Completing the square for a quartic single well

(a) A particle on the line has H = −d²/dx² + V with V = 9x⁴ − x/4 (ħ²/2m = 1). E₀ is its lowest energy. Bound E₀ from below by factorizing H, and from above by a trial state.
(b) As in (a), with V = 9x⁴ − 2x.
(c) As in (a), with V = 9x⁴ − 4x.

Bounds are rounded outwards (lower ones down, upper ones up). Gaps, and the percentages by which bounds miss, come from the rounded numbers as printed.

(a) For real W(x), integrating ‖ψ′ + Wψ‖² by parts gives H = A†A + U, with A = d/dx + W and U = V + W′ − W². As A†A ≥ 0, E₀ ≥ inf U, and a number lies under U if the difference can be written with no negative term.

With W = ax, U = 9x⁴ − a²x² − x/4 + a, and inf U is largest near a = 2.04. For W = 2x,
  W′ = 2 and W² = 4x²
  U = 9x⁴ − 4x² − x/4 + 2
  U − 7/5 = 9x⁴ − 4x² − x/4 + 3/5 = 9(x² − 1/4)² + (1/2)(x − 1/4)² + 1/160 ≥ 0
so E₀ ≥ 7/5 = 1.4.

Upper bound. The mean energy of any trial state is at least E₀. Take ψ = φ = e^(−3x²/2), so that ψ′/φ = −3x. Averaging over the normalized φ², x is Gaussian with mean 0 and variance 1/6, so ⟨x⟩ = 0, ⟨x²⟩ = 1/6 and ⟨x⁴⟩ = 1/12. Then
  kinetic = ⟨9x²⟩ = 3/2
  potential = ⟨9x⁴ − x/4⟩ = 3/4
and E₀ ≤ 3/2 + 3/4 = 9/4 = 2.25.

So 1.40 ≤ E₀ ≤ 2.25, a gap of 38% of the zero-point energy (2.24). Numerically (uncertified) E₀ ≈ 2.204. On the same scale the lower bound misses it by 36%, and the upper by 2.1%. In the numerical state, ⟨A†A⟩ makes up 21% of E₀ − 7/5 and ⟨U − 7/5⟩ the other 79%.

(b) With W = ax, U = 9x⁴ − a²x² − 2x + a, and inf U is largest near a = 1.78. For W = 2x,
  W′ = 2 and W² = 4x²
  U = 9x⁴ − 4x² − 2x + 2
  U − 1/2 = 9x⁴ − 4x² − 2x + 3/2 = 9(x² − 1/3)² + 2(x − 1/2)² ≥ 0
so E₀ ≥ 1/2 = 0.5.

With W = bx + a, U = 9x⁴ − b²x² − (2ab + 2)x + b − a², and inf U is largest near a = −0.454 and b = 2.20. For W = 2x − 1/2,
  W′ = 2 and W² = 4x² − 2x + 1/4
  U = 9x⁴ − 4x² + 7/4
  U − 47/36 = 9x⁴ − 4x² + 4/9 = 9(x² − 2/9)² ≥ 0
so E₀ ≥ 47/36 > 1.305.

Upper bound. Take ψ = φ = e^(−3(x − 1/8)²/2), so that ψ′/φ = 3/8 − 3x. Averaging over the normalized φ², x is Gaussian with mean 1/8 and variance 1/6, so ⟨x⟩ = 1/8, ⟨x²⟩ = 35/192 and ⟨x⁴⟩ = 1219/12288. Then
  kinetic = ⟨9x² − 9x/4 + 9/64⟩ = 105/64 − 9/32 + 9/64 = 3/2
  potential = ⟨9x⁴ − 2x⟩ = 3657/4096 − 1/4 = 2633/4096
and E₀ ≤ 3/2 + 2633/4096 = 8777/4096 < 2.143.

So 1.305 ≤ E₀ ≤ 2.143, a gap of 32% of the zero-point energy (2.66). Numerically (uncertified) E₀ ≈ 2.0846. On the same scale the lower bounds 0.500 and 1.305 miss it by 60% and 29%, and the upper by 2.2%. In the numerical state, and for the last W, ⟨A†A⟩ makes up 33% of E₀ − 47/36 and ⟨U − 47/36⟩ the other 67%.

(c) With W = ax², U = (9 − a²)x⁴ + (2a − 4)x, and inf U is largest near a = 2.00. For W = 2x²,
  W′ = 4x and W² = 4x⁴
  U = 5x⁴
  U = 5x⁴ ≥ 0
so E₀ ≥ 0.

With W = bx + a, U = 9x⁴ − b²x² − (2ab + 4)x + b − a², and inf U is largest near a = −0.828 and b = 2.42. For W = 5x/2 − 3/4,
  W′ = 5/2 and W² = 25x²/4 − 15x/4 + 9/16
  U = 9x⁴ − 25x²/4 − x/4 + 31/16
  U − 5/8 = 9x⁴ − 25x²/4 − x/4 + 21/16 = 9(x² − 3/8)² + (1/2)(x − 1/4)² + 1/64 ≥ 0
so E₀ ≥ 5/8 = 0.625.

With W = kx² + bx + a, U = (9 − k²)x⁴ − 2bkx³ − (2ak + b²)x² + (−2ab + 2k − 4)x + b − a², and inf U is largest near a = −0.622, b = 1.89 and k = 1.28. For W = 6x²/5 + 9x/5 − 3/5,
  W′ = 12x/5 + 9/5 and W² = 36x⁴/25 + 108x³/25 + 9x²/5 − 54x/25 + 9/25
  U = 189x⁴/25 − 108x³/25 − 9x²/5 + 14x/25 + 36/25
  U − 7/6 = (189/25)(x² − 2x/7 − 1/6)² + (18/175)(x − 7/9)² + 1/900 ≥ 0
so E₀ ≥ 7/6 > 1.166.

Upper bound. Take ψ = φ = e^(−3(x − 1/6)²/2), so that ψ′/φ = 1/2 − 3x. Averaging over the normalized φ², x is Gaussian with mean 1/6 and variance 1/6, so ⟨x⟩ = 1/6, ⟨x²⟩ = 7/36 and ⟨x⁴⟩ = 145/1296. Then
  kinetic = ⟨9x² − 3x + 1/4⟩ = 7/4 − 1/2 + 1/4 = 3/2
  potential = ⟨9x⁴ − 4x⟩ = 145/144 − 2/3 = 49/144
and E₀ ≤ 3/2 + 49/144 = 265/144 < 1.841.

A more flexible state does better. Take ψ = (1 − 3x/5)φ with φ = e^(−7(x − 1/2)²/5), so that ψ′/φ = 42x²/25 − 91x/25 + 4/5. Averaging over the normalized φ², x is Gaussian with mean 1/2 and variance 5/28, so ⟨x⟩ = 1/2, ⟨x²⟩ = 3/7, ⟨x³⟩ = 11/28, ⟨x⁴⟩ = 167/392, ⟨x⁵⟩ = 387/784 and ⟨x⁶⟩ = 1721/2744. Then
  norm = ⟨9x²/25 − 6x/5 + 1⟩ = 27/175 − 3/5 + 1 = 97/175
  kinetic = ⟨1764x⁴/625 − 7644x³/625 + 9961x²/625 − 728x/125 + 16/25⟩ = 1503/1250 − 3003/625 + 4269/625 − 364/125 + 16/25 = 239/250
  potential = ⟨81x⁶/25 − 54x⁵/5 + 9x⁴ − 36x³/25 + 24x²/5 − 4x⟩ = 139401/68600 − 10449/1960 + 1503/392 − 99/175 + 72/35 − 2 = 1823/68600
and E₀ ≤ (239/250 + 1823/68600)/(97/175) < 1.773.

So 1.166 ≤ E₀ ≤ 1.773, a gap of 19% of the zero-point energy (3.17). Numerically (uncertified) E₀ ≈ 1.7311. On the same scale the lower bounds 0.000, 0.625 and 1.166 miss it by 55%, 35% and 18%, and the upper bounds 1.841 and 1.773 by 3.5% and 1.3%. In the numerical state, and for the last W, ⟨A†A⟩ makes up 27% of E₀ − 7/6 and ⟨U − 7/6⟩ the other 73%.